Ground-state bootstrap of three coupled Kerr oscillators with two-photon driving

Bosonic modes a, b and c have, with no cut-off on the number of quanta,
  H = a†²a² − a†a − 2(a†² + a²) + b†²b² − b†b − 2(b†² + b²) + c†²c² − c†c − 2(c†² + c²) + 0.5a†b†ab + 0.5a†c†ac.
Bound its lowest eigenvalue E₀ on both sides.

Bounds, including derived ones, are rounded outwards (lower ones down, upper ones up). Widths and growth factors come from the printed numbers.

Means are taken in a ground state, averaged over c → −c, b → −b, a → −a, (b, c) → (c, b) and complex conjugation, so they are real. The equations of motion are
  [a, H] = 2a†a² + 0.5b†ab + 0.5c†ac − 4a† − a
  [b, H] = 0.5a†ab + 2b†b² − 4b† − b
  [c, H] = 0.5a†ac + 2c†c² − 4c† − c
Stationarity, ⟨[O, H]⟩ = 0, gives
  O = a²: 4⟨a†a³⟩ + ⟨b†a²b⟩ + ⟨c†a²c⟩ − 8⟨a†a⟩ − 4 = 0
  O = b²: ⟨a†ab²⟩ + 4⟨b†b³⟩ − 8⟨b†b⟩ − 4 = 0
  O = c²: ⟨a†ac²⟩ + 4⟨c†c³⟩ − 8⟨c†c⟩ − 4 = 0
No operator lowers the ground energy, so ⟨O†[H, O]⟩ ≥ 0:
  O = a: −2⟨a†²a²⟩ − 0.5⟨a†b†ab⟩ − 0.5⟨a†c†ac⟩ + 4⟨a²⟩ + ⟨a†a⟩ ≥ 0
  O = a†: 2⟨a†²a²⟩ + 0.5⟨a†b†ab⟩ + 0.5⟨a†c†ac⟩ − 4⟨a²⟩ + 3⟨a†a⟩ + 0.5⟨b†b⟩ + 0.5⟨c†c⟩ − 1 ≥ 0
  O = b: −0.5⟨a†b†ab⟩ − 2⟨b†²b²⟩ + 4⟨b²⟩ + ⟨b†b⟩ ≥ 0
  O = b†: 0.5⟨a†b†ab⟩ + 2⟨b†²b²⟩ + 0.5⟨a†a⟩ − 4⟨b²⟩ + 3⟨b†b⟩ − 1 ≥ 0
  O = a†a: 8⟨a²⟩ ≥ 0
  O = a†b: 1.5⟨a†²b†a²b⟩ − 1.5⟨a†b†²ab²⟩ + 0.5⟨a†b†c†abc⟩ − 4⟨b†a²b⟩ + 4⟨a†ab²⟩ + 3⟨a†b†ab⟩ − 1.5⟨b†²b²⟩ + 0.5⟨b†c†bc⟩ + 4⟨b²⟩ ≥ 0

By themselves, squares O†O with O above degree 2 add nothing, since their leading terms can't cancel. They count in the rows that impose both ⟨O†O⟩ ≥ 0 and ⟨O†[H, O]⟩ ≥ 0. The table has the least and greatest ⟨H⟩ that the constraints allow, for all O up to a degree, from exactly checked semidefinite duals. The width between them is relative to 0.452, the best upper bound's gain over the best coherent state, whose energy is about −14.286.

constraints | free moments | lower | upper | width | seconds
squares only | 19 | −15.015 | none | — | 0.07
both, degree 2 | 28 | −15.015 | −8.109 | 15 | 0.2
both, degree 3 | 88 | −14.826 | −14.129 | 1.5 | 1
both, degree 4 | 207 | −14.73870 | −14.613 | 0.28 | 16

A trial state with 18 oscillator states a mode gives E₀ ≤ −14.73804. With constraints left out at degree 3, each bound's distance from the opposite end of the best interval, [−14.73870, −14.73804], grows by the factor in brackets:

restriction | lower | upper
O above degree 2 only annihilates | −15.007 (×3.1) | −12.829 (×3.1)
O above degree 2 has at most one creation operator | −14.884 (×1.7) | −13.810 (×1.5)
no O above degree 2 mixes modes | −14.978 (×2.7) | −11.827 (×4.8)
⟨O†[H, O]⟩ ≥ 0 only to degree 2, stationarity kept | −14.826 (×1.0) | −14.012 (×1.2)
⟨O†O⟩ only to degree 2 | −14.930 (×2.2) | −12.347 (×3.9)

With ⟨H⟩ at most the trial state's energy, the constraints bound other means, beside uncertified values.

mean of | certified at degree 3 | an optimum with squares only
a†a | [0.92, 1.24] | 0.99
b†b | [2.16, 2.41] | 2.41
a†²a² | [1.60, 2.11] | 1.89
a†² + a² | [2.42, 2.80] | 2.73
a†b†ab | [1.75, 2.40] | 2.19

The best coherent state, rounded to a = 1.2, b = 1.5 and c = −1.5, gives E₀ ≤ −14.261. The ratio ⟨a†²a²⟩/⟨a†a⟩² is in [1.04, 2.50], so the quanta are bunched.